One electron in F₂H₂¹⁹⁺, with neighbouring nuclei 1.2 bohr apart

Nuclei of charges 9, 1, 9 and 1 are fixed in order round a rhombus of side 1.2 bohr, starting at a 120° corner. In atomic units and in the continuum, an electron has h = −∇²/2 − Σ Zₖ/rₖ. Bound its lowest level E.

Final and intermediate bounds are rounded outwards (lower ones down, upper ones up), with their coefficients rounded in the safe direction and distances between nuclei down. Gaps come from the printed bounds.

1. The united atom. With kinetic shares 9/20, 1/20, 9/20, 1/20, h is an average of atoms of charge 20, so E ≥ −20²/2 = −200.

2. A ball around each nucleus. For any vector field F, −∇² ≥ div F − F². Take F outward, of size Z(1 − x²) with x = r/a, in disjoint balls of radius a, and zero outside. In a ball that leaves the potential −W, with W ≤ Z²(1 − x²)²/2 + 2Zx/a + Σ Zₖ/(dₖ − ax), summed over the other nuclei at distances dₖ. That sum is convex, so it lies below its chord. The resulting quartic is convex for x ≥ 0.6, and below that x² − x⁴/2 ≥ 0.82x². Outside the balls the attraction is harmonic, so it peaks on a surface, where it's below W. Hence E ≥ −max W.
Nuclei 1 and 3, a = 0.6: the chord runs from 11/1.2 ≤ 9.167 to 11/0.6 ≤ 18.34, so
W ≤ 49.667 + 39.18x − 81x² + 81x⁴/2 ≤ max(49.667 + 39.18²/(4·66.42), 48.347) ≤ 55.45.
Nuclei 2 and 4, a = 0.6: the chord runs from 18/1.2 + 1/2.078 ≤ 15.49 to 18/0.6 + 1/1.478 ≤ 30.68, so
W ≤ 15.99 + 18.53x − x² + x⁴/2 ≤ max(15.99 + 0.6·18.53 − 0.36·0.82, 34.02) = 34.02.
So E ≥ −55.45.

3. A trial state. Put e^(−s) at nucleus 1, with s = 9r. Its kinetic energy is (1/2)·9², and its potential is 9·v(s), with v = 1/s − (1/s + 1)e^(−2s).
Charge 9 at the centre: v = 1.
Charge 11 at distance 1.2: s = 10.8 and v ≥ 0.092592.
So E ≤ (1/2)·9² − 9·(9 + 11·0.092592) ≤ −49.66.

Result: −55.45 ≤ E ≤ −49.66. Relative to the trial state's total binding, 49.66, the gaps are 303% (united atom) and 11.7% (balls). The nuclei repel by 117/1.2 + 1/(1.2√3) ≥ 97.98, so the total is at least 42.53, above the −81/2 of separated nuclei.

Second case. Nuclei of charges 9, 1, 9 and 1 are fixed in order round a rhombus of side 1.65 bohr, starting at a 120° corner.

1. The united atom. As in the last case.

2. A ball around each nucleus.
Nuclei 1 and 3, a = 0.825: the chord runs from 11/1.65 ≤ 6.667 to 11/0.825 ≤ 13.34, so
W ≤ 47.167 + 28.50x − 81x² + 81x⁴/2 ≤ max(47.167 + 28.50²/(4·66.42), 35.167) ≤ 50.23.
Nuclei 2 and 4, a = 0.825: the chord runs from 18/1.65 + 1/2.857 ≤ 11.26 to 18/0.825 + 1/2.032 ≤ 22.32, so
W ≤ 11.76 + 13.49x − x² + x⁴/2 ≤ max(11.76 + 0.6·13.49 − 0.36·0.82, 24.75) = 24.75.
So E ≥ −50.23.

3. A trial state. Put e^(−s) at nucleus 1, with s = 9r. Its kinetic energy is (1/2)·9², and its potential is 9·v(s), with v = 1/s − (1/s + 1)e^(−2s).
Charge 9 at the centre: v = 1.
Charge 11 at distance 1.65: s = 14.85 and v ≥ 0.067340.
So E ≤ (1/2)·9² − 9·(9 + 11·0.067340) ≤ −47.16.

Result: −50.23 ≤ E ≤ −47.16. Relative to the trial state's total binding, 47.16, the gaps are 324% (united atom) and 6.5% (balls). The nuclei repel by 117/1.65 + 1/(1.65√3) ≥ 71.25, so the total is at least 21.02, above the −81/2 of separated nuclei.

Third case. Nuclei of charges 9, 1, 9 and 1 are fixed in order round a rhombus of side 2 bohr, starting at a 120° corner.

1. The united atom. As in the last case.

2. A ball around each nucleus.
Nuclei 1 and 3, a = 1: the chord runs from 11/2 = 5.5 to 11 = 11, so
W ≤ 46 + 23.5x − 81x² + 81x⁴/2 ≤ max(46 + 23.5²/(4·66.42), 29) ≤ 48.08.
Nuclei 2 and 4, a = 1: the chord runs from 18/2 + 1/3.464 ≤ 9.289 to 18 + 1/2.464 ≤ 18.41, so
W ≤ 9.789 + 11.13x − x² + x⁴/2 ≤ max(9.789 + 0.6·11.13 − 0.36·0.82, 20.419) ≤ 20.42.
So E ≥ −48.08.

3. A trial state. Put e^(−s) at nucleus 1, with s = 9r. Its kinetic energy is (1/2)·9², and its potential is 9·v(s), with v = 1/s − (1/s + 1)e^(−2s).
Charge 9 at the centre: v = 1.
Charge 11 at distance 2: s = 18 and v ≥ 0.055555.
So E ≤ (1/2)·9² − 9·(9 + 11·0.055555) ≤ −45.99.

Result: −48.08 ≤ E ≤ −45.99. Relative to the trial state's total binding, 45.99, the gaps are 335% (united atom) and 4.5% (balls). The nuclei repel by 117/2 + 1/(2√3) ≥ 58.78, so the total is at least 10.7, above the −81/2 of separated nuclei.